Bounds on the charge gap of a C₁₄H₁₄ non-Kekulé diradical with one hexagon in the Hubbard model

The molecule is C₁₄H₁₄, with the SMILES [CH2]c1cccc([CH2])c1C=C(C=C)C=C. Its 14 carbons, numbered in that order, have one π orbital each, and the 14 bonds are 1–2–…–7, 8–9–10–11–12, 13–14, 2–8, 6–8 and 10–13. The Hamiltonian is H = −t Σ hᵢⱼ + U Σ nᵢ↑nᵢ↓, where hᵢⱼ = Σσ (c†ᵢσ cⱼσ + h.c.) hops along a bond. Here t = 1 and U = 4, so energies are in units of t.

E(N) is the lowest energy of this finite lattice model with N π electrons and any spin. We bound Δ = E(15) + E(13) − 2E(14), the model's ionization energy less its electron affinity.

Bounds are rounded outwards (lower ones down, upper ones up). Differences and percentages come from the printed numbers.

The Hückel levels are ±2.3194, ±1.9159, ±1.4142, ±1.2491, ±1, ±0.6241 and 0 (twice), so 14 free electrons leave an open shell, with two in the two orbitals at 0. The graph is bipartite, so particle–hole symmetry gives E(15) = E(13) + 4.

energy | N = 13 | N = 14 | N = 15 | second difference
free electrons | −17.0454 | −17.0454 | −17.0454 | 0.0000
least interaction energy | 0 | 0 | 4 | 4
best determinant found (upper bounds) | −7.356 | −6.476 | −3.356 | 2.240
matrix-product state (upper bounds) | −9.139 | −7.858 | −5.139 | 1.438

To prove Δ > 0, lower bounds on E(13) and E(15) must add up to more than 2×(−7.858) = −15.716. For each N we minimize ⟨H⟩ over moments for which ⟨A†B⟩ is a positive semidefinite matrix and ⟨A†(Σnᵢ − N)⟩ = 0, averaging over the four permutations of the atoms that preserve H, and verify the dual solution in interval arithmetic. For N = 13 and 15 every multiplet has a member with total Sᶻ = ½, so that is fixed too. Rung 0 draws A and B from 1, cᵢσ, nᵢ, nᵢ↑nᵢ↓, cᵢ↑cᵢ↓ and the spins Sᵢ, and each later rung adds a family, all together with adjoints, spin-rotated images and i ↔ j.

rung | added | most moments | seconds | E(13) ≥ | E(14) ≥ | E(15) ≥ | Δ ≥ | Δ ≤
0 | – | 597 | 1.1 | −17.046 | −17.046 | −13.046 | −14.376 | 19.814
1 | nᵢ↓cᵢ↑ on the 14 atoms | 857 | 1.6 | −10.618 | −9.225 | −6.618 | −1.520 | 4.172
2 | Sᶻᵢcⱼ↑ + S⁻ᵢcⱼ↓ on the 14 bonds | 1760 | 8.8 | −9.922 | −8.497 | −5.922 | −0.128 | 2.716
3 | Sᶻᵢcₖ↑ + S⁻ᵢcₖ↓ on the 18 pairs i, k two bonds apart | 3733 | 49 | −9.697 | −8.239 | −5.697 | 0.322 | 2.200

Rung 3 is the first to prove Δ > 0. By the last, 14 electrons are favoured over both 13 and 15 for every chemical potential between −7.858 + 9.697 = 1.839 and −5.697 + 7.858 = 2.161. Rung 3 shows that the determinants' 2.240 is too high. The last brackets on the three energies are 0.558, 0.381 and 0.558 wide, which makes that on Δ 1.878 wide, or 131% of the trial states' |Δ|.

Rung 2 gives these bounds when it is told less about the sector.

rung 2 with | E(13) ≥ | E(14) ≥ | E(15) ≥ | Δ ≥ | Δ ≤
no condition on Sᶻ | −9.978 | −8.497 | −5.978 | −0.240 | 2.716
only ⟨Σnᵢ⟩ = N | −9.978 | −8.497 | −5.978 | −0.240 | 2.716

These are some of the last rung's uncertified moments, with the symmetry-averaged trial states' in brackets.

moment | N = 13 | N = 14 | N = 15
⟨n₁⟩ | 0.941 (0.941) | 1.000 (1.000) | 1.059 (1.059)
⟨n₂⟩ | 0.916 (0.932) | 1.000 (1.000) | 1.084 (1.067)
⟨n₃⟩ | 0.925 (0.969) | 1.000 (1.000) | 1.075 (1.031)
⟨n₄⟩ | 0.930 (0.968) | 1.000 (1.000) | 1.070 (1.032)
⟨n₈⟩ | 0.904 (0.839) | 1.000 (1.000) | 1.096 (1.161)
⟨n₉⟩ | 0.907 (0.888) | 1.000 (1.000) | 1.093 (1.112)
⟨n₁₀⟩ | 0.899 (0.848) | 1.000 (1.000) | 1.101 (1.152)
Σ⟨nᵢ↑nᵢ↓⟩ | 1.026 (1.150) | 1.328 (1.355) | 2.026 (2.150)

For other values of U rung 2 gives:

U | E(13) | E(14) | E(15) | Δ ≥ | trial Δ | Δ ≤
1 | [−14.499, −14.337] | [−14.127, −13.957] | [−13.499, −13.336] | −0.084 | 0.241 | 0.581
2 | [−12.548, −12.162] | [−11.775, −11.424] | [−10.548, −10.162] | −0.248 | 0.524 | 1.226
8 | [−7.325, −6.244] | [−5.160, −4.490] | [0.675, 1.756] | 2.330 | 4.492 | 5.832
16 | [−5.437, −4.354] | [−2.765, −2.338] | [10.563, 11.646] | 9.802 | 11.968 | 12.822